Heat-bath dynamics of sequences of 4 letters with forbidden neighbours

Each site of an infinite chain holds one of a, b, c, d. There may be no string bd, cc, da, db or dd. All allowed configurations have equal weight. At rate 1 each site is redrawn given all the others. Bound the generator's gap Δ in equilibrium.

All bounds are rounded outwards (lower ones down, upper ones up). The percentage width comes from the printed bounds, as does the percentage after “at least”, which is rounded down.

Minus the generator is H = Σhᵢ, with projectors hᵢ = 1 − (conditional average over site i). In each context, with a dot for that site, the odds of a:b:c:d are
1:1:1:0 in a·a a·b b·a b·b
1:1:0:1 in a·c c·c
1:0:1:0 in a·d b·d
1:1:0:0 in b·c c·a c·b
Elsewhere its value is forced.
The moves connect all fillings of 3 or more sites, so only constants are invariant.

H² is H plus anticommutators, and only nearby ones can be negative. They obey {hᵢ,hⱼ} ≥ −c(hᵢ + hⱼ), with c the largest canonical correlation below 1 between the two sites, given the rest. The leading cases, one for each nonzero value:
context | joint weights | c²
a··a | [[1,1,1,0], [1,1,1,0], [1,1,0,0], [0,0,1,0]] | 1/3
a··c | [[1,1,0,1], [1,1,0,0], [1,1,0,1], [0,0,0,0]] | 1/9
b··d | [[1,0,1,0], [1,0,1,0], [1,0,0,0], [0,0,0,0]] | 1/6
c··a | [[1,1,1,0], [1,1,1,0], [0,0,0,0], [0,0,1,0]] | 2/9
So c ≤ 0.578: H² ≥ (1 − 2c)H has coefficient −0.156 and fails.

The transfer matrix on a, b, c, d is [[1,1,1,1], [1,1,1,0], [1,1,0,1], [0,0,1,0]]. From x(x³ − 2x² − 3x + 1) = 0 its top eigenvalue is 2.912, with left vector (1, 1, 0.9122, 0.6566) and right (1, 0.9122, 0.7444, 0.2556). Unrounded, these give P(aa) = 0.124, P(ab) = 0.114, P(ac) = 0.0926, P(ad) = 0.0318, P(ba) = 0.124, P(bb) = 0.114, P(bc) = 0.0926, P(ca) = 0.114, P(cb) = 0.104, P(cd) = 0.0290, P(dc) = 0.0608, which add up to 1 before rounding.

Upper bounds. A test function Σₓe^(ikx)uₓ gives Δ ≤ f/S, its Dirichlet form over its variance, per site. Below, [w] is 1 where the string w occurs and 0 elsewhere. For u = [c] − [d] at k = π, f sums probability × rate × |change|² over one direction of each move that contributes: (d→a) 0.0608 × 1/3 × 1; (d→b) 0.0608 × 1/3 × 1; a(c→a)a 0.0427 × 1/3 × 1; a(c→a)b 0.0390 × 1/3 × 1; a(c→a)d 0.0109 × 1/2 × 1; a(c→b)a 0.0427 × 1/3 × 1; a(c→b)b 0.0390 × 1/3 × 1; b(c→a)a 0.0427 × 1/3 × 1; b(c→a)b 0.0390 × 1/3 × 1; b(c→a)d 0.0109 × 1/2 × 1; b(c→b)a 0.0427 × 1/3 × 1; b(c→b)b 0.0390 × 1/3 × 1. S is the Fourier sum of the covariances at all distances, and both come from unrounded values. The best few distinct bounds from each length of string, with k the best multiple of π/2 or π/3 for each u:
u | mean | covariance at distance 0, 1, … | k | S | f | Δ ≤
[c] | 0.246 | 0.186, −0.0606, 0.0265 | π | 0.3962 | 0.1199 | 0.303
[a] − [c] | 0.116 | 0.595, −0.0952, 0.0283 | π | 0.885 | 0.464 | 0.525
[b] − [c] | 0.0845 | 0.570, −0.0898, 0.0621 | π | 0.9527 | 0.4315 | 0.453
[c] − [d] | 0.185 | 0.273, −0.124, 0.0499 | π | 0.6911 | 0.1604 | 0.233
[cd] | 0.0290 | 0.0282, −0.000842, 0.00258 | π | 0.03795 | 0.03027 | 0.798
[dc] | 0.0608 | 0.0571, −0.00370, 0.00347 | π | 0.07574 | 0.04055 | 0.536
Optimizing u on 2, 3, 4, 5 sites (7, 21, 61, 178 parameters, 0.2 s) gives Δ ≤ 0.2285, 0.2237, 0.2234, 0.2234 at k = π.

Lower bounds. Let εₘ be the least nonzero level of m consecutive terms with the worst fixed boundary. Terms more than 1 apart commute, so their products are ≥ 0, and ‖h‖ ≤ 1. Squaring the block and adding its translates, as Knabe did, then gives Δ ≥ (mεₘ − 1)/(m − 1). Gosset and Mozgunov's weights j(m + 1 − j) on the terms give (35/32)(ε₅ − 1/7) at m = 5. A semidefinite program also finds a γ for which H² − γH splits into positive m-term pieces and positive distant products, so Δ ≥ γ.
m | largest matrix | εₘ ≥ | that boundary | Knabe | Gosset–Mozgunov | unknowns in the program | γ | seconds
2 | 9 | 0.4226 | a…a | none | none | 23 | 0.110 | 0.08
3 | 26 | 0.3045 | a…d | none | 1/160 | 276 | 0.213 | 0.2
4 | 76 | 0.2860 | a…d | 0.048 | 0.102 | 2585 | 0.2214 | 5
5 | 221 | 0.2677 | a…d | 0.0846 | 0.136 | – | not run | 0.2

So 0.2214 ≤ Δ ≤ 0.2234, a width of 0.90% of the upper bound. The level ε₅ exceeds Δ by at least 19%.